Lower bounds from smaller clusters, for charges (−2, −2, +3, +3) of masses (1.5, 1.5, 1, 1)

Four point charges move in continuous three-dimensional space, with H = Σ pᵢ²/2mᵢ + Σᵢ<ⱼ qᵢqⱼ/rᵢⱼ and ħ = 1. Particles 1 to 4 have charges −2, −2, +3, +3 and masses 1.5, 1.5, 1, 1. E is the bottom of the spectrum, at zero total momentum, with identical particles symmetric in space. Labels such as 13 name groups of particles. Bound E by splitting H.

Bounds are rounded outwards (lower ones down, upper ones up). Gaps, and percentages of them, come from the printed numbers.

If H is split into pieces, E is at least the sum of their ground energies. An attraction −g/r with kinetic energy νk²/2, where the momentum k is conjugate to the separation, has the ground energy −g²/(2ν). An isolated pair has ν = 1/mᵢ + 1/mⱼ:
attracting pairs | g | ν | energy alone
13, 14, 23, 24 | 6 | 5/3 | −10.8

Drop the repulsions (12, 34) and divide each particle's kinetic energy equally among its attractions. Rounded down, the pairs get ν₁₃ = ν₁₄ = ν₂₃ = ν₂₄ = 5/6, so E ≥ −½[4 × 36/(5/6)] = −86.400. Tuning the shares was found to gain under 1%.

At zero total momentum p₁ can be eliminated, and any combination Σcₙpₙ with cⱼ − cᵢ = 1 (and c₁ = 0) is conjugate to the separation of i and j. A semidefinite program picks
k₁₃ = 0.526p₂ + p₃ + 0.356p₄, ν₁₃ = 1.204
k₁₄ = 0.526p₂ + 0.356p₃ + p₄, ν₁₄ = 1.204
k₂₃ = −0.526p₂ + 0.474p₃ − 0.169p₄, ν₂₃ = 1.204
k₂₄ = −0.526p₂ − 0.169p₃ + 0.474p₄, ν₂₄ = 1.204
To three decimals, Σνk² is 1.332p₂² + 1.661p₃² + 1.661p₄² + 1.331p₂·p₃ + 1.331p₂·p₄ + 1.329p₃·p₄, and twice the kinetic energy is 1.333p₂² + 1.667p₃² + 1.667p₄² + 1.333p₂·p₃ + 1.333p₂·p₄ + 1.333p₃·p₄. Unrounded, the latter minus the former is positive semidefinite. So E ≥ −½[4 × 36/1.204] ≥ −59.801.

A triple can also keep part of a repulsion. Each takes a positive part of the kinetic form, which fixes its three ν (rounded here, with their shares of the isolated values; the rest of each is spent in triples that lack that pair). Its energy is at least inf (hφ)/φ for its Hamiltonian h and any φ > 0 (Barta). Here log φ is a polynomial of 255 terms in compactified distances, and Bernstein expansions verify the infimum. With optimized shares:
134 (and likewise 234): potential −3.96/r₁₃ − 3.96/r₁₄ + 4.5/r₃₄, with ν₁₃ = 0.9577 (57%), ν₁₄ = 0.9577 (57%), ν₃₄ = 0.2173 (11%). Its pair 13 alone would have −8.187, and the triple is above −8.2637.
123 (and likewise 124): potential −2.04/r₁₃ − 2.04/r₂₃ + 2/r₁₂, with ν₁₃ = 0.6143 (37%), ν₂₃ = 0.6143 (37%), ν₁₂ = 0.0265 (2.0%). Its pair 13 alone would have −3.387, and the triple is above −3.9562.
So E ≥ −2 × 8.2637 − 2 × 3.9562 ≥ −24.440.

From above, the separately calculated fragments 13 + 24 give E ≤ −21.600, which 200 correlated Gaussians don't improve. Relative to that energy:
pieces | E ≥ | gap | seconds
pairs, equal shares | −86.400 | 300% | –
pairs, mixed momenta | −59.801 | 177% | 0.01
triples | −24.440 | 13% | 26
Thus −24.440 ≤ E ≤ −21.600, from the row for triples. Triples close 93% of the gap that pairs leave.

The rest is uncertified. The triples' own trial energies add up to −24.263, so up to about 6.2% of their gap comes from bounding them, and the rest from the splitting. With the repulsions dropped, the best triples would give about −57.9. The last column is the loss, relative to |E|, of the best splitting without that triple and its copies.
triple | loss without it
134 (×2) | 89%
123 (×2) | 41%